Bound states of a network with ten attractive vertices and four leads

The wires are AB, AC, AD, BD, CE, CM, EF, FG, FH, FI, IJ, IL, JK, JM, LN of length 1. Half-infinite leads start at A, I, L and M. A continuous ψ has the energy ∫ψ′² + Σαψ(vertex)², with α = −2 at B, C, D, E, G, H, I, J, K and M; α = 0 at A, F, L and N. Count the levels λ = −κ² below the continuum, and bound them.

Bounds on λ and κ are rounded outwards (lower ones down, upper ones up), and for the supersolution κ coth κℓ is rounded down and κ/sinh κℓ up. Percentages and factors come from the printed bounds, and are rounded up.

For given vertex values, named after the vertices, the least energy is approached with ψ linear on the wires and nearly constant on the leads:

3A² + C² + 4F² − G² − H² + I² + J² − K² + 2L² + N² − 2AB − 2AC − 2AD − 2BD − 2CE − 2CM − 2EF − 2FG − 2FH − 2FI − 2IJ − 2IL − 2JK − 2JM − 2LN
= −(G + F)² − (H + F)² − (K + J)² + (N − L)² + (L − I)² + 6(F − E/6 − I/6)² − (1/6)(E + 6C + I)² + 2(J − I/2 − M/2)² − (1/2)(I − 2C + M)² + 9(C − A/9 − 2M/9)² − (4/9)(M + A/2)² + 3(A − B/3 − D/3)² − (1/3)(B + 4D)² + 5D².

With seven negative squares, there are exactly seven negative levels.

Cutting every wire at its midpoint lowers all levels, and forcing ψ = 0 at a vertex's neighbours raises the lowest. Either way, each attractive vertex is left at the centre of a star, whose κ solves one equation.

vertex | cut star | pinned star
B, D, E | κ[2 tanh(κ/2)] = 2, κ ≤ 1.544 | unbound: Σ1/ℓ = 2 ≥ 2
C, J | κ[3 tanh(κ/2)] = 2, κ ≤ 1.223 | unbound: Σ1/ℓ = 3 ≥ 2
G, H, K | κ[tanh(κ/2)] = 2, κ ≤ 2.4 | κ[coth(κ)] = 2, κ ≥ 1.91
I | κ[1 + 3 tanh(κ/2)] = 2, κ ≤ 0.889 | unbound: Σ1/ℓ = 3 ≥ 2
M | κ[1 + 2 tanh(κ/2)] = 2, κ ≤ 1.028 | unbound: Σ1/ℓ = 2 ≥ 2

So −5.76 ≤ λ₁ ≤ −3.64.

For given vertex values, the least energy plus κ²∫ψ² is a quadratic form. Its matrix Q has the diagonal α + κ×(leads) + Σκ coth κℓ and the off-diagonals −κ/sinh κℓ. At κ = 2.01, (κ coth κℓ, κ/sinh κℓ) is (2.083, 0.549) for ℓ = 1. Rounded down and applied to (1, 1, 1, 1, 2, 3, 20, 20, 1, 3, 20, 1, 1, 1), Q gives

A: 8.259×1 − 0.549×(1 + 1 + 1) = 6.612
B: 2.166×1 − 0.549×(1 + 1) = 1.068
C: 4.249×1 − 0.549×(1 + 2 + 1) = 2.053
D: 2.166×1 − 0.549×(1 + 1) = 1.068
E: 2.166×2 − 0.549×(1 + 3) = 2.136
F: 8.332×3 − 0.549×(2 + 20 + 20 + 1) = 1.389
G: 0.083×20 − 0.549×3 = 0.013
H: 0.083×20 − 0.549×3 = 0.013
I: 6.259×1 − 0.549×(3 + 3 + 1) = 2.416
J: 4.249×3 − 0.549×(1 + 20 + 1) = 0.669
K: 0.083×20 − 0.549×3 = 0.013
L: 6.176×1 − 0.549×(1 + 1) = 5.078
M: 4.176×1 − 0.549×(1 + 3) = 1.98
N: 2.083×1 − 0.549×1 = 1.534

Such a positive vector with no negative row (a supersolution) makes Q positive semidefinite, so λ₁ ≥ −4.0401. In general Q has one negative pivot for each level below −κ². Take the pivots from A to N.

At κ = 2.001 they are 8.23, 2.11, 4.19, 1.95, 2.08, 8.16, 0.038, 0.0020, 3.49, 4.14, 0.0021, 6.00, 1.30, 2.02, and at 2 the negative one is I's −101, so −4.0041 ≤ λ₁ ≤ −4.0000.
At κ = 2 they are 8.22, 2.11, 4.19, 1.95, 2.08, 8.15, 0.037, 5.2×10⁻⁵, −101, 4.23, 0.0027, 6.15, 2.23, 2.03, and at 1.999 the negative ones are H's −0.0020 and M's −0.94, so −4.0000 ≤ λ₂ ≤ −3.9960.
At κ = 1.916 they are 7.92, 1.96, 3.96, 1.76, 1.92, 7.83, −0.042, 0.0017, 5.92, 3.95, −0.083, 5.86, 3.83, 1.94, and at 1.915 the negative ones are G's −0.043, H's −1.4×10⁻⁵ and K's −0.084, so −3.6711 ≤ λ₃ ≤ −3.6672.
At κ = 1.282 they are 5.77, 0.889, 2.37, 0.012, 0.380, 4.42, −0.639, −0.610, 3.68, 2.33, −0.760, 4.10, 0.259, 1.35, and at 1.281 the negative ones are G's −0.70, H's −0.65, K's −0.76 and M's −3.8, so −1.6436 ≤ λ₄ ≤ −1.6409.
At κ = 1.008 they are 4.96, 0.490, 1.77, −1.63, 0.255, 2.44, −0.977, −0.888, 2.80, 1.70, −1.11, 3.36, 0.0046, 0.760, and at 1.007 the negative ones are D's −1.6, G's −0.98, H's −0.89, K's −1.1 and M's −0.015, so −1.0161 ≤ λ₅ ≤ −1.0140.
At κ = 0.45 they are 3.65, −0.123, 1.48, 8.49, −0.765, 5.49, −1.10, −1.08, 1.53, 0.587, −2.53, 1.73, 0.038, 0.037, and at 0.449 the negative ones are B's −0.12, E's −0.77, G's −1.1, H's −1.1, K's −2.5 and N's −0.014, so −0.20250 ≤ λ₆ ≤ −0.20160.
At κ = 0.164 they are 3.19, −0.293, 1.05, 4.43, −1.17, 4.89, −1.19, −1.16, 1.05, 0.080, −13.4, 0.406, −1.57, 0.00081, and at 0.163 the negative ones are B's −0.29, E's −1.2, G's −1.2, H's −1.2, K's −14, M's −1.6 and N's −0.0042, so −0.02690 ≤ λ₇ ≤ −0.02656.

Against those upper bounds, κ² of the deepest cut stars overstates the binding energies by at most 44%, 45%, 58%, 46%, a factor of 2.4, a factor of 12 and a factor of 57, and the supersolution, with κ set just above the numerical ground state's, overstates the first by at most 1.1%.

With R the inverse of the zero-energy form's matrix, changing one α by −1/Rᵥᵥ makes that form singular, and a level passes through zero.

vertex | α | Rᵥᵥ | the count becomes
A | 0 | 1/5 | 8 for α < −5
B | −2 | 1/5 | 8 for α < −7
C | −2 | 0 | 7 for every α
D | −2 | 1/5 | 8 for α < −7
E | −2 | −11/5 | 6 for α ≥ −17/11 ≈ −1.55
F | 0 | 0 | 7 for every α
G | −2 | −1 | 6 for α ≥ −1
H | −2 | −1 | 6 for α ≥ −1
I | −2 | −11/5 | 6 for α ≥ −17/11 ≈ −1.55
J | −2 | 0 | 7 for every α
K | −2 | −1 | 6 for α ≥ −1
L | 0 | −6/5 | 6 for α ≥ 5/6 ≈ 0.833
M | −2 | −11/5 | 6 for α ≥ −17/11 ≈ −1.55
N | 0 | −1/5 | 6 for α ≥ 5